Moment hierarchy for the mixed-field Ising antiferromagnet on the doubled diamond lattice, J = (1, 1), g = 5, h = 0.6

Spins 1/2 with Pauli matrices X, Y, Z sit on the infinite doubled diamond lattice (two copies, or layers, joined site by site). Its 3D cell has four sites (A1 to A4), and A4(1,0,0) is A4 shifted by (1,0,0) cells. Each cell's ten bonds form two symmetry classes:
class 1, J₁ = 1: A1–A4, A1–A4(1,0,0), A1–A4(0,1,0), A1–A4(0,0,−1), A2–A3, A2–A3(1,0,0), A2–A3(0,1,0), A2–A3(0,0,−1) (in a layer, making separate nets)
class 2, J₂ = 1: A1–A2, A3–A4 (rungs, making dimers)
H = Σ J ZᵢZⱼ − h Σ Xᵢ − g Σ Zᵢ counts each bond once, with g = 5 and h = 0.6. Bound the ground-state energy per site, e.

Bounds and proved ranges are rounded outwards (lower ends down, upper ends up). Gaps and percentages come from the printed numbers.

Let z₁, z₂ be the means of ⟨ZZ⟩ over each class, x that of ⟨X⟩ over the sites and m that of ⟨Z⟩ over the sites. Then e = 2z₁ + 0.5 z₂ − 0.6 x − 5m. Squares give a first bound. Products are symmetrized, so that anticommuting strings cancel, and a string outside H is bounded by ±1.
Call A1 site 0 and A4, A4(1,0,0), A4(0,1,0), A4(0,0,−1), A2 sites 1 to 5, with T₁ = Z₀Z₁+Z₀Z₂+Z₀Z₃+Z₀Z₄, T₂ = Z₀Z₅, T₃ = X₀ and T₄ = Z₀. For V = −1 − 0.2 T₁ − 0.2 T₂ + 0.2 T₃ + T₄,
  0 ≤ V² = 1 + 0.4 T₁ + 0.4 T₂ − 0.4 T₃ − 2T₄ + 0.04 T₁² + 0.08 T₁T₂ − 0.08 T₁T₃ − 0.4 T₁T₄ + 0.04 T₂² − 0.08 T₂T₃ − 0.4 T₂T₄ + 0.04 T₃² + 0.4 T₃T₄ + T₄².
On average T₁ = 4z₁, T₂ = z₂, T₃ = x, T₄ = m, T₁² ≤ 16, T₁T₂ ≤ 4, T₁T₃ = 0, T₁T₄ = 4m, T₂² = 1, T₂T₃ = 0, T₂T₄ = m, T₃² = 1, T₃T₄ = 0 and T₄² = 1, so 1.6 z₁ + 0.4 z₂ − 0.4 x − 4m ≥ −3.04.
Multiplying by 1.25 gives e ≥ −3.8 + R, with the remainder R = −0.1 x. Since x ≤ 1, R ≥ −0.1. So e ≥ −3.9000.

Any state bounds e from above. These repeat a unit along the given cell vectors, perhaps with commuting or disjoint gates on top, so that interval arithmetic can evaluate them on the infinite lattice.
optimized unit | repeated by | e ≤
four unentangled spins | (1,0,0) (0,1,0) (0,0,1) | −2.8185
four spins with 10 commuting gates exp(−iθSᶻSᶻ), one a bond, in local axes | (1,0,0) (0,1,0) (0,0,1) | −2.8235
one 16-site cluster | (1,0,0) (1,−2,0) (0,1,2) | −2.8218
one 16-site cluster joined by four 4-site gates | (1,1,1) (1,−1,1) (1,−1,−1) | −2.8254

The matrix ⟨P†Q⟩ over any list of operators is positive semidefinite in every state. A ground state averaged over symmetries keeps its energy, so entries can be equated under translations and 96 point operations, and many vanish or coincide by spin symmetries and time reversal. Optimizing over the remaining entries, or moments, is a semidefinite program, whose dual certificate is verified in interval arithmetic. The list is centred on A1, with 1 included, and reach is the sum of an operator's sites' distances from the centre, in bonds. For example, with A1, A4, A2, A4(1,0,0) as sites 0 to 3, the matrix's real part includes
P \ Q | Z₀ | Z₁ | Z₂ | Z₃ | iY₀
Z₀ | 1 | z₁ | z₂ | z₁ | x
Z₁ | z₁ | 1 | ⟨Z₁Z₂⟩ | ⟨Z₁Z₃⟩ | 0
Z₂ | z₂ | ⟨Z₁Z₂⟩ | 1 | ⟨Z₁Z₂⟩ | 0
Z₃ | z₁ | ⟨Z₁Z₃⟩ | ⟨Z₁Z₂⟩ | 1 | 0
iY₀ | x | 0 | 0 | 0 | 1

rung | operators added (how many) | moments | e ≥ | relative gap to −2.8254 | uncertified z₁, z₂, x, m | seconds
1 | X, Y, Z to reach 1 (18); H's own bond strings to reach 1 (5) | 23 | −2.8824 | 2.0% | 0.06, 0.06, 0.65, 0.53 | <0.1
2 | X, Y, Z to reach 3 (174); H's own bond strings to reach 3 (25) | 195 | −2.8713 | 1.6% | 0.07, 0.07, 0.62, 0.54 | 0.5
3 | other Pauli strings on bonds to reach 1 (40) | 383 | −2.8390 | 0.48% | 0.18, 0.18, 0.60, 0.59 | 0.9
4 | H's own bond strings to reach 5 (85); other Pauli strings on bonds to reach 3 (200) | 1090 | −2.8343 | 0.31% | 0.21, 0.21, 0.60, 0.60 | 8

Starting from rung 3's −2.8390, each group of operators is either dropped or extended by one shell, and the extensions' gains were used to choose rung 4:
operators | e ≥ if dropped | next reach (how many) | moments | e ≥ if extended
X, Y, Z | −2.8566 | 4 (372) | 717 | −2.8383
H's own bond strings | −2.8397 | 5 (85) | 512 | −2.8387
other Pauli strings on bonds | −2.8713 | 3 (200) | 914 | −2.8343
Dropping other Pauli strings on bonds costs most, 0.0323 or 238% of that rung's gap. Of the extensions that were run, that of other Pauli strings on bonds gains most, 0.0047 or 35% of that rung's gap.

Rung 4 raises the −3.9000 worked out above to −2.8343, with a separate certificate that isn't printed. So −2.8343 ≤ e ≤ −2.8254, which is 0.0069 to 0.0158 below the unentangled state's −2.8185. Diagonalizing 16 sites with periods (1,1,1) (1,−1,1) (1,−1,−1) gives an uncertified −2.8356, which the lower bound rules out for the infinite lattice. Minimizing and maximizing a mean under rung 3 and e ≤ −2.8254 bounds it too.
symmetry-averaged mean | rung 4, uncertified | best trial state | proved range
z₁ | 0.206 | 0.151 | −0.150 to 0.497
z₂ | 0.206 | 0.150 | −0.151 to 0.497
x | 0.598 | 0.584 | not run
m | 0.598 | 0.571 | 0.421 to 0.743
ZZ on A1–A3 (2 steps) | 0.496 | not run | 0.386 to 0.601
ZZ on A1–A1(1,0,0) (2 steps) | 0.489 | not run | 0.397 to 0.595
ZZ on A1–A4(1,1,0) (3 steps) | 0.251 | not run | −0.133 to 0.554
ZZ on A1–A2(1,0,0) (3 steps) | 0.250 | not run | not run
ZZ on A1–A3(1,1,0) (4 steps) | 0.484 | not run | not run

At other values of g, rung 3 and a state with commuting gates, its repeating unit and angles chosen afresh for each row, give these bounds, beside the rung's uncertified means:
g | e ≥ | e ≤ | relative gap | z₁ | z₂ | x | m | ZZ on A1–A3
2 | −2.5430 | −2.5427 | 0.012% | −0.98 | −0.98 | 0.14 | 0.01 | 0.98
3 | −2.5561 | −2.5556 | 0.020% | −0.95 | −0.95 | 0.19 | 0.02 | 0.95
4 | −2.5956 | −2.5941 | 0.058% | −0.85 | −0.85 | 0.30 | 0.07 | 0.86
6 | −3.6469 | −3.6461 | 0.022% | 0.81 | 0.81 | 0.42 | 0.90 | 0.82
7 | −4.5854 | −4.5853 | 0.0022% | 0.93 | 0.93 | 0.27 | 0.96 | 0.93
9 | −6.5446 | −6.5445 | 0.0015% | 0.98 | 0.98 | 0.15 | 0.99 | 0.98